Exactly solvable pieces for the spin-1 Heisenberg model on the anisotropic kagome lattice, J = (1, 1/2)

Spins 1 sit on the infinite anisotropic kagome lattice. Its 2D cell has three sites (A, B1, B2), and B1(0,1) is B1 shifted by (0,1) cells. Each cell's six bonds form two symmetry classes:
class 1, J₁ = 1: A–B1, A–B1(0,1), A–B2, A–B2(−1,1) (making a connected net)
class 2, J₂ = 1/2: B1–B2, B1–B2(−1,0) (making chains)
H = Σ J Sᵢ·Sⱼ counts each bond once, with ħ = 1. Bound the ground-state energy per site, e.

Decimal bounds are rounded outwards (lower ones down, upper ones up). Gaps and percentages come from the printed numbers.

Let cₖ be the mean of ⟨S·S⟩ over class k. The classes have 4/3 and 2/3 bonds per site, so e = (4/3)c₁ + (1/3)c₂. An operator inequality on a small piece, averaged over its symmetry copies, constrains c₁ and c₂ in any state. Minimizing e under such constraints gives a lower bound. A piece's sites are numbered as listed, and a sum of spins shares its letter with its quantum number.

Single bonds allow −2 ≤ c₁, c₂ ≤ 1, so e ≥ −10/3, with the optimum c = (−2, −2).

Stars.
(a) On the four-arm star {A, B1, B2, B1(0,1), B2(−1,1)}, K = S₂+S₃+S₄+S₅ and T = S₁+K give S₁·K = (1/2)T(T+1) − (1/2)K(K+1) − 1, with minimum −5 at (K, T) = (4, 3) (next −4 at (3, 2), then −3 at (2, 1)). Its four bonds of class 1 give 4c₁ ≥ −5, which the last optimum's −8 violates.
(b) The four-arm star {B1, A, B2, A(0,−1), B2(−1,0)} has the levels of (a). Its bonds 1–2, 1–4 (class 1) and 1–3, 1–5 (class 2) give 2c₁ + 2c₂ ≥ −5, which the last optimum's −8 violates.
By (a) and (b), e = (1/4)(4c₁) + (1/6)(2c₁ + 2c₂) ≥ −5/4 − 5/6 = −25/12, now at c = (−5/4, −5/4).

Simplices.
(c) On the triangle {A, B1, B2}, T = S₁+S₂+S₃ gives S₁·S₂ + S₁·S₃ + S₂·S₃ = (1/2)T(T+1) − 3, with minimum −3 at T = 0 (next −2 at 1, then 0 at 2). Its bonds 1–2, 1–3 (class 1) and 2–3 (class 2) give 2c₁ + c₂ ≥ −3, which the last optimum's −15/4 violates.
By (a) and (c), e = (1/6)(4c₁) + (1/3)(2c₁ + c₂) ≥ −5/6 − 1 = −11/6, now at c = (−5/4, −1/2).

Pieces with weighted inner bonds.
(d) On the bow tie {A, B1, B2, B1(0,1), B2(−1,1)}, K = S₂+S₃, L = S₄+S₅, M = K+L and T = S₁+M give 2S₁·M + S₄·S₅ + S₂·S₃ = T(T+1) − M(M+1) + (1/2)L(L+1) + (1/2)K(K+1) − 6, with minimum −8 at (K, L, M, T) = (1, 1, 2, 1), (1, 2, 3, 2) and (2, 2, 4, 3) (next −7 at (0, 1, 1, 0) and (0, 2, 2, 1)), up to swapping like groups of sites. Its bonds 1–2, 1–3, 1–4, 1–5 (class 1) and 2–3, 4–5 (class 2), counted with their weights, give 8c₁ + 2c₂ ≥ −8, which the last optimum's −11 violates.
By (d), e = (1/6)(8c₁ + 2c₂) ≥ −4/3, now at c = (−4/5, −4/5).

Trial states give upper bounds.
Put B1 and B2 down and A up in every cell. Then 4 of 4 and 0 of 2 bonds are antiparallel, so c = (−1, 1) and e ≤ −1.
On each antiparallel bond, with i up and j down, now apply exp(−2iθ SˣᵢSʸⱼ), and write s = sin θ, u = cos θ. These gates commute, and a partner of spin S shortens a site's mean spin by u^(2S). Summing 2S over a site's partners gives m = 8 (A) and 4 (B1, B2). With g = uᵐ⁻¹, a gated bond's ⟨S·S⟩ is multiplied by gᵢgⱼ + s(gᵢ + gⱼ), and any other's by u^(2S) for each partner that its ends don't share:
  c₁ = −u¹⁰ − su³ − su⁷
  c₂ = u⁴
At s = 0.19, c ≈ (−1.17893, 0.92910) and e ≤ −1.2622.
Or isolate the tailed triangle {A, B1(0,1), B1, B2} and the bond {A(0,1), B2(0,1)}, repeated by (1,0) and (1,−2). Rotation-averaged ground states make all other bonds vanish. On {A, B1(0,1), B1, B2}, K = S₃+S₄, L = S₂+K and T = S₁+L give S₁·L + (1/2)S₃·S₄ = (1/2)T(T+1) − (1/2)L(L+1) + (1/4)K(K+1) − 2, with minimum −7/2 at (K, L, T) = (1, 2, 1) and (2, 3, 2). So e ≤ (−7/2 − 2)/6 = −11/12 < −0.9166.

Each row keeps the pieces above it, except in the last column. Gaps run from the exact fractions above to the −1.2622 of the gated state, relative to its magnitude.
pieces added | inequalities kept for these pieces (the strongest for each left side) | e ≥ | gap | e ≥ from these and single bonds
single bonds | 4 | −3.3334 | 164% | −3.3334
stars | 5 | −2.0834 | 65% | −2.0834
simplices | 1 | −1.8334 | 45% | −2.3334
pieces with weighted inner bonds | 17 | −1.3334 | 5.6% | −1.3334
The last column also rests on:
  for simplices, e = (2/3)c₁ + (1/3)(2c₁ + c₂) ≥ −4/3 − 1 = −7/3
Of the inequalities kept in all rows together, 19 aren't printed above, as no bound in the table needs them.

So −1.3334 ≤ e ≤ −1.2622. With e ≤ −1.2622, the inequalities above force −1.250 ≤ c₁ ≤ −0.446.

Varying J₂ alone also uses:
  3c₁ + 4c₂ ≥ −7, from weights 2 (1–2, 1–3, 1–4) and 1 (3–4) on the tailed triangle {B1, B2(−1,0), A, B2}
  6c₁ + 4c₂ ≥ −8, from weights 2 (1–2, 1–3, 1–4, 1–5) and 1 (2–3, 4–5) on the bow tie {B1, A, B2, A(0,−1), B2(−1,0)}
The bound is then a broken line:
J₂ | optimal c | e ≥
0 to 1/2 | (−5/4, 1) | −5/3 + (2/3)J₂
1/2 to 4/3 | (−4/5, −4/5) | −16/15 − (8/15)J₂
4/3 to 2 | (−1/3, −3/2) | −4/9 − J₂